Which solvable potential comes closest to an attractive power law?

In the continuum in three dimensions, H = −∇² + V(r) (ħ = 1, mass ½), with V(r) = −1/r^(4/3). With n radial nodes, bound the levels (n = 0, ℓ = 1), (n = 1, ℓ = 0), (n = 0, ℓ = 2) and (n = 2, ℓ = 0) by pointwise comparison with solvable potentials. Errors, in brackets, are relative to the binding energy.

Bounds are rounded outwards (lower ones down, upper ones up). Errors and the gap come from the printed numbers.

Let U be V plus the centrifugal term. If U − W ≥ c everywhere, min–max puts each level above c plus W's level, and U − W ≤ c puts it below. Each c is proved in interval arithmetic, for rounded parameters. Only some of the forms tried are listed. On each side the last is the best, leaving aside any that barely improves on a simpler one. Errors are measured from the middle of the node count's interval.

For n = 0, ℓ = 1, U = −1/r^(4/3) + 2/r², and a validated node count gives −0.011265 < E < −0.011264.
- The Kratzer form, W = s(s − 1)/r² − b/r, has the level −b²/(2n + 2s)². With s = 1.44 and b = 0.329: W = 0.6336/r² − 0.329/r and U − W ≥ −0.00004, tightest at r ≈ 8.3 and ∞. Adding −(0.329/2.88)² ≈ −0.01305 gives E ≥ −0.0131 (16%).
- The Eckart form, W = s(s − 1)α²/sinh²(αr) − bα coth(αr), has the level −b²/(2n + 2s)² − α²(n + s)² if b > 2α(n + s)². With α = 0.034, s = 1.71 and b = 0.479: W = 0.0014034996/sinh²(0.034r) − 0.016286 coth(0.034r) and U − W ≥ 0.011504, tightest at r ≈ 6.1 and 20. Adding −(0.479/3.42)² − 0.05814² ≈ −0.022997 gives E ≥ −0.01150 (2.1%).
- Coulomb, with s = 2 and b = 0.544: W = 2/r² − 0.544/r and U − W ≤ 0.00924, tightest at r ≈ 15. Adding −(0.544/4)² ≈ −0.01850 gives E ≤ −0.0092 (18%).
- Eckart, with α = 0.024, s = 2 and b = 0.584: W = 0.001152/sinh²(0.024r) − 0.014016 coth(0.024r) and U − W ≤ 0.01404, tightest at r ≈ 13 and ∞. Adding −(0.584/4)² − 0.048² ≈ −0.02362 gives E ≤ −0.0095 (16%).
- From above, the search found no gain from moving s away from 2 in the Coulomb form.
The gap is 18%. This is how far the two best curves lie from U:
r | 4.8 | 9.1 | 16 | 26 | 39
probability inside r | 2% | 15% | 50% | 85% | 98%
Eckart, below | 0.00024 | 0.00012 | 0.00004 | 0.00007 | 0.00055
Eckart, above | 0.01496 | 0.00110 | 0.00019 | 0.00136 | 0.00216

For n = 1, ℓ = 0, U = −1/r^(4/3), and a validated node count gives −0.01966 < E < −0.01965.
- Eckart, with α = 0.11, s = 0.78 and b = 0.963: W = −0.00207636/sinh²(0.11r) − 0.10593 coth(0.11r) and U − W ≥ 0.08649, tightest at r ≈ 12. Adding −(0.963/3.56)² − 0.1958² ≈ −0.11151 gives E ≥ −0.0251 (28%).
- Coulomb, with s = 1 and b = 0.545: W = −0.545/r and U − W ≤ 0.00931, tightest at r ≈ 15. Adding −(0.545/4)² ≈ −0.01856 gives E ≤ −0.0092 (53%).

For n = 0, ℓ = 2, U = −1/r^(4/3) + 6/r², and a validated node count gives −0.0020784 < E < −0.0020783.
- Kratzer, with s = 2.14 and b = 0.204: W = 2.4396/r² − 0.204/r and U − W ≥ 0, tightest at r ≈ 35 and ∞. Adding −(0.204/4.28)² ≈ −0.002272 gives E ≥ −0.00228 (9.7%).
- Eckart, with α = 0.0095, s = 2.58 and b = 0.308: W = 0.0003678951/sinh²(0.0095r) − 0.002926 coth(0.0095r) and U − W ≥ 0.0020686, tightest at r ≈ 25 and 66. Adding −(0.308/5.16)² − 0.02451² ≈ −0.00416363 gives E ≥ −0.002096 (0.85%).
- Coulomb, with s = 3 and b = 0.362: W = 6/r² − 0.362/r and U − W ≤ 0.001812, tightest at r ≈ 50. Adding −(0.362/6)² ≈ −0.003640 gives E ≤ −0.00182 (12%).
- Eckart, with α = 0.0069, s = 3 and b = 0.384: W = 0.00028566/sinh²(0.0069r) − 0.0026496 coth(0.0069r) and U − W ≤ 0.002653, tightest at r ≈ 46 and ∞. Adding −(0.384/6)² − 0.0207² ≈ −0.004524 gives E ≤ −0.00187 (10%).

For n = 2, ℓ = 0, U = −1/r^(4/3), and a validated node count gives −0.004428 < E < −0.004427.
- Eckart, with α = 0.047, s = 0.71 and b = 0.866: W = −0.0004548331/sinh²(0.047r) − 0.040702 coth(0.047r) and U − W ≥ 0.035175, tightest at r ≈ 33. Adding −(0.866/5.42)² − 0.12737² ≈ −0.041752 gives E ≥ −0.00658 (49%).
- Coulomb, with s = 1 and b = 0.362: W = −0.362/r and U − W ≤ 0.001812, tightest at r ≈ 50. Adding −(0.362/6)² ≈ −0.003640 gives E ≤ −0.00182 (59%).

By these comparisons, the step from (n = 1, ℓ = 0) up to (n = 0, ℓ = 1) is between −0.003 and 0.016, which leaves their order open.